Three-index conditions on a few orbitals: silylallene (H₃SiCHCCH₂), (8e, 8o)

The model geometry is Cs, with these bond lengths in Å: C1–C2 1.29; C2–C3 1.30; Si–C3 1.89; C1–H1, C1–H2 1.08; C3–H3 1.07; Si–H4, Si–H5 1.47; Si–H6 1.46. Angles: C1–C2–C3 180°, C2–C3–Si 123°, H3–C3–Si 117°, H6–Si–C3 110°, H4–Si–C3 108°, H1–C1–C2 122°. Dihedrals: H4–Si–C3–C2 121°, H1–C1–C3–Si −89°, C2–C3–Si–H6 0°, H3–C3–Si–H6 180°. H is the Coulomb Hamiltonian of 8 electrons in the 8 natural orbitals of a ¹A′ CASSCF/def2-SVP solution, with 15 inner orbitals (12 a′, 3 a″) kept full. This finite model is defined by its integrals in double precision, and its lower bounds say nothing about the continuum.

Orbitals (Cs labels; main atomic weights):
1 (a′): σ(C2–C3); C3 2p 29%, C2 2p 24%, C3 2s 20%
2 (a′): σ(C3–H3); C3 2p 53%, H3 1s 32%
3 (a″): π(C2–C3); C3 2p 53%, C2 2p 44%
4 (a′): π(C1–C2); C1 2p 54%, C2 2p 44%
5 (a′): π*(C1–C2); C2 2p 50%, C1 2p 46%
6 (a″): π*(C2–C3); C2 2p 51%, C3 2p 45%
7 (a′): σ*(C2–C3, C3–H3); C3 2s 32%, H3 1s 31%, C3 2p 16%
8 (a′): σ*(C2–C3, C3–H3); C3 2p 41%, C2 2s 23%, H3 1s 21%

The determinant Φ with occupations |22220000⟩ lies at −405.7857 hartree. E is H's lowest singlet eigenvalue, in millihartree (mEh) from there, and −E will be called the correlation energy. On which orbitals must T1 and T2′ be imposed to mend the DQG lower bound?

Energy bounds are rounded outwards (lower ones down, upper ones up). The gaps and percentages that follow come from the printed numbers.

⟨H⟩ is linear in the one- and two-electron density matrices (the moments), so its minimum under conditions that every state obeys is a lower bound, here certified in interval arithmetic. The minimizing moments are called the optimum. With annihilators a, occupations n = a†a and their total N, ⟨B†B⟩ ≥ 0 for any linear combination B of monomials aa (D), a†a† (Q) or a†a (G). For aaa (T1) or a†aa (T2), the three-electron terms cancel in ⟨B†B + BB†⟩ ≥ 0. T2′ is ⟨B†B + CC†⟩ ≥ 0, where C is of type a†aa and B adds single annihilators to it. The moments are spin-invariant, and obey the sum rules ⟨X(N − 8)⟩ = ⟨XS_z⟩ = 0 for X = 1 or a†a.

Full CI (924 ¹A′ functions) gives a state Ψ with the leading weights |22220000⟩ 0.918, |22202000⟩ 0.032, |22020200⟩ 0.022, |12120110⟩ 0.0042, |21120101⟩ 0.0034, |11220011⟩ 0.0022 and occupations 1.983, 1.979, 1.939, 1.930, 0.072, 0.061, 0.019, 0.016. Ψ proves E ≤ −100.108 and is numerically exact, so a lower bound's gap to that is its own slack. DQG gives E ≥ −111.93 in 0.2 s, a gap of 11.822 mEh, or 12% of the correlation energy.

Restricted to k orbitals, T1 and T2′ are matrices with one row for each operator, or k(2k² − k + 1) spin-adapted rows. The DQG optimum, with (uncertified) occupations 1.979, 1.977, 1.930, 1.924, 0.076, 0.071, 0.023, 0.020, violates them by over 10⁻⁵ on 7 of the 28 pairs, 48 of the 56 triples and 70 of the 70 quadruples of orbitals. An eigenvalue is the least value of a condition's mean square over B with coefficients of norm 1. Each line below adds the conditions on one of the most violated sets to DQG, or on all sets of a size at once, as separate matrices.
orbitals | rows | lowest eigenvalue | E ≥ | DQG gap closed
{4,7} | 14 | −0.0015 | −111.92 | 0.1%
{2,6} | 14 | −0.0015 | −111.92 | 0.1%
{2,4,5} | 48 | −0.0043 | −111.64 | 2.5%
{4,5,7} | 48 | −0.0029 | −111.79 | 1.2%
{1,4,5} | 48 | −0.0028 | −111.76 | 1.4%
{3,4,5,6} | 116 | −0.0099 | −111.10 | 7.0%
{1,2,4,5} | 116 | −0.0073 | −111.01 | 7.8%
{2,4,5,7} | 116 | −0.0067 | −111.19 | 6.3%
{2,4,5,6} | 116 | −0.0064 | −111.37 | 4.7%
all pairs | 392 | – | −111.90 | 0.3%
all triples | 2688 | – | −111.16 | 6.5%
all quadruples | 8120 | – | −108.42 | 30%

Now grow the best of those quadruples, 1 [σ(C2–C3)], 2 [σ(C3–H3)], 4 [π(C1–C2)] and 5 [π*(C1–C2)], by adding each time the orbital that exposes the lowest eigenvalue. The DQG optimum violates T1 on the set. Take B₁ = a₅↑a₁↓a₁↑ and B₂ = a₅↑a₄↓a₄↑ (braces are anticommutators).
rounded mean of | Ψ | DQG
{B₁†, B₁} = n₁↑n₁↓n₅↑ + (1−n₁↑)(1−n₁↓)(1−n₅↑) = 1 − n₁↑ − n₁↓ − n₅↑ + n₁↑n₁↓ + n₁↑n₅↑ + n₁↓n₅↑ | 0.0371 | 0.0337
{B₂†, B₂} = n₄↑n₄↓n₅↑ + (1−n₄↑)(1−n₄↓)(1−n₅↑) | 0.0012 | 0.0002
{B₁†, B₂} = [n₅↑ + (1−n₅↑)]a†₁↑a†₁↓a₄↓a₄↑ = a†₁↑a†₁↓a₄↓a₄↑ | 0.0023 | 0.0062
In the last column the cross term's size exceeds the Cauchy–Schwarz limit √(0.0337×0.0002) = 0.0026. For B = B₁ − 4B₂, ⟨B†B + BB†⟩ = 0.0337 + 16×0.0002 − 8×0.0062 = −0.0127, against 0.0379 in Ψ.
The DQG optimum violates T2′ on the set. Take B₁ = a†₅↑a₄↑a₁↑ and B₂ = a†₁↓a₅↓a₄↑.
rounded mean of | Ψ | DQG
{B₁†, B₁} = n₁↑n₄↑(1−n₅↑) + (1−n₁↑)(1−n₄↑)n₅↑ = n₅↑ + n₁↑n₄↑ − n₁↑n₅↑ − n₄↑n₅↑ | 0.9558 | 0.9607
{B₂†, B₂} = (1−n₁↓)n₄↑n₅↓ + n₁↓(1−n₄↑)(1−n₅↓) | 0.0013 | 0.0001
{B₁†, B₂} = −[n₄↑ + (1−n₄↑)]a†₁↑a†₁↓a₅↓a₅↑ = −a†₁↑a†₁↓a₅↓a₅↑ | 0.0111 | 0.0318
In the last column the cross term's size exceeds the Cauchy–Schwarz limit √(0.9607×0.0001) = 0.0098. For B = B₁ − 19B₂, ⟨B†B + BB†⟩ = 0.9607 + 361×0.0001 − 38×0.0318 = −0.2116, against 1.0033 in Ψ. With 116 rows on {1,2,4,5} (0.3 s), E ≥ −111.01: 7.8% of the DQG gap is closed.

Adding orbital 3, 6, 7 or 8 would expose an eigenvalue of −0.0031, −0.0032, −0.0059 or −0.0048, so 7 [σ*(C2–C3, C3–H3)] is next. The previous optimum violates T1 on the enlarged set. Take B₁ = a₇↑a₄↑a₁↑ and B₂ = a₅↑a₄↑a₁↑.
rounded mean of | Ψ | optimum
{B₁†, B₁} = n₁↑n₄↑n₇↑ + (1−n₁↑)(1−n₄↑)(1−n₇↑) = 1 − n₁↑ − n₄↑ − n₇↑ + n₁↑n₄↑ + n₁↑n₇↑ + n₄↑n₇↑ | 0.0043 | 0.0034
{B₂†, B₂} = n₁↑n₄↑n₅↑ + (1−n₁↑)(1−n₄↑)(1−n₅↑) | 0.0014 | 0.0011
{B₁†, B₂} = [n₁↑n₄↑ − (1−n₁↑)(1−n₄↑)]a†₇↑a₅↑ = −(1 − n₁↑ − n₄↑)a†₇↑a₅↑ | 0.0013 | 0.0024
In the last column the cross term's size exceeds the Cauchy–Schwarz limit √(0.0034×0.0011) = 0.0019. For B = B₁ − 2B₂, ⟨B†B + BB†⟩ = 0.0034 + 4×0.0011 − 4×0.0024 = −0.0018, against 0.0047 in Ψ.
The previous optimum violates T2′ on the enlarged set. Take B₁ = a†₅↓a₅↑a₄↓ and B₂ = a†₇↓a₅↑a₄↓.
rounded mean of | Ψ | optimum
{B₁†, B₁} = n₄↓n₅↑(1−n₅↓) + (1−n₄↓)(1−n₅↑)n₅↓ = n₅↓ + n₄↓n₅↑ − n₄↓n₅↓ − n₅↑n₅↓ | 0.0023 | 0.0012
{B₂†, B₂} = n₄↓n₅↑(1−n₇↓) + (1−n₄↓)(1−n₅↑)n₇↓ | 0.0018 | 0.0007
{B₁†, B₂} = −[n₄↓n₅↑ − (1−n₄↓)(1−n₅↑)]a†₇↓a₅↓ = (1 − n₄↓ − n₅↑)a†₇↓a₅↓ | −0.0003 | −0.0015
In the last column the cross term's size exceeds the Cauchy–Schwarz limit √(0.0012×0.0007) = 0.0009. For B = B₁ + B₂, ⟨B†B + BB†⟩ = 0.0012 + 0.0007 − 2×0.0015 = −0.0011, against 0.0035 in Ψ. With 230 rows on {1,2,4,5,7} (0.4 s), E ≥ −109.70: 19% of the DQG gap is closed.

Adding orbital 3, 6 or 8 would expose an eigenvalue of −0.0024, −0.0042 or −0.0063, so 8 [σ*(C2–C3, C3–H3)] is next. The previous optimum violates T1 on the enlarged set. Take B₁ = a₈↑a₁↓a₁↑ and B₂ = a₇↑a₂↑a₁↓.
rounded mean of | Ψ | optimum
{B₁†, B₁} = n₁↑n₁↓n₈↑ + (1−n₁↑)(1−n₁↓)(1−n₈↑) = 1 − n₁↑ − n₁↓ − n₈↑ + n₁↑n₁↓ + n₁↑n₈↑ + n₁↓n₈↑ | 0.0067 | 0.0079
{B₂†, B₂} = n₁↓n₂↑n₇↑ + (1−n₁↓)(1−n₂↑)(1−n₇↑) | 0.0042 | 0.0025
{B₁†, B₂} = −[n₁↓ + (1−n₁↓)]a†₁↑a†₈↑a₇↑a₂↑ = −a†₁↑a†₈↑a₇↑a₂↑ | −0.0046 | −0.0052
In the last column the cross term's size exceeds the Cauchy–Schwarz limit √(0.0079×0.0025) = 0.0044. For B = B₁ + 2B₂, ⟨B†B + BB†⟩ = 0.0079 + 4×0.0025 − 4×0.0052 = −0.0029, against 0.0051 in Ψ.
The previous optimum violates T2′ on the enlarged set. Take B₁ = a†₄↓a₅↑a₂↑, B₂ = a†₂↓a₅↑a₂↑ and B₃ = a†₂↓a₈↑a₂↑.
rounded mean of | Ψ | optimum
{B₁†, B₁} = n₂↑(1−n₄↓)n₅↑ + (1−n₂↑)n₄↓(1−n₅↑) = n₄↓ − n₂↑n₄↓ + n₂↑n₅↑ − n₄↓n₅↑ | 0.04216 | 0.04090
{B₂†, B₂} = n₂↑(1−n₂↓)n₅↑ + (1−n₂↑)n₂↓(1−n₅↑) | 0.00391 | 0.00287
{B₃†, B₃} = n₂↑(1−n₂↓)n₈↑ + (1−n₂↑)n₂↓(1−n₈↑) | 0.00267 | 0.00104
{B₁†, B₂} = −[n₂↑n₅↑ − (1−n₂↑)(1−n₅↑)]a†₂↓a₄↓ = (1 − n₂↑ − n₅↑)a†₂↓a₄↓ | −0.00094 | −0.00040
{B₁†, B₃} = −[n₂↑ + (1−n₂↑)]a†₂↓a†₅↑a₈↑a₄↓ = −a†₂↓a†₅↑a₈↑a₄↓ | 0.00327 | 0.00532
{B₂†, B₃} = [n₂↑(1−n₂↓) − (1−n₂↑)n₂↓]a†₅↑a₈↑ = (n₂↑ − n₂↓)a†₅↑a₈↑ | 0.00079 | 0.00169
For B = B₁ + 3B₂ − 5B₃, the last column gives ⟨B†B + BB†⟩ = 0.04090 + 9×0.00287 + 25×0.00104 − 6×0.00040 − 10×0.00532 − 30×0.00169 = −0.01357, against 0.08206 in Ψ. With 402 rows on {1,2,4,5,7,8} (1.2 s), E ≥ −105.44: 55% of the DQG gap is closed.

Adding orbital 3 or 6 would expose an eigenvalue of −0.0029 or −0.0026, so 3 [π(C2–C3)] is next. With 644 rows on {1,2,3,4,5,7,8} (1.8 s), E ≥ −104.43: 63% of the DQG gap is closed.

Orbital 6 [π*(C2–C3)] comes last. With 968 rows on {1,2,3,4,5,6,7,8} (4.0 s), E ≥ −100.415: 97% of the DQG gap is closed, and 0.307 mEh (0.31% of the correlation energy) is left.

So 6 of the 8 orbitals, with 42% of the rows, bring 56% of what all 8 gain.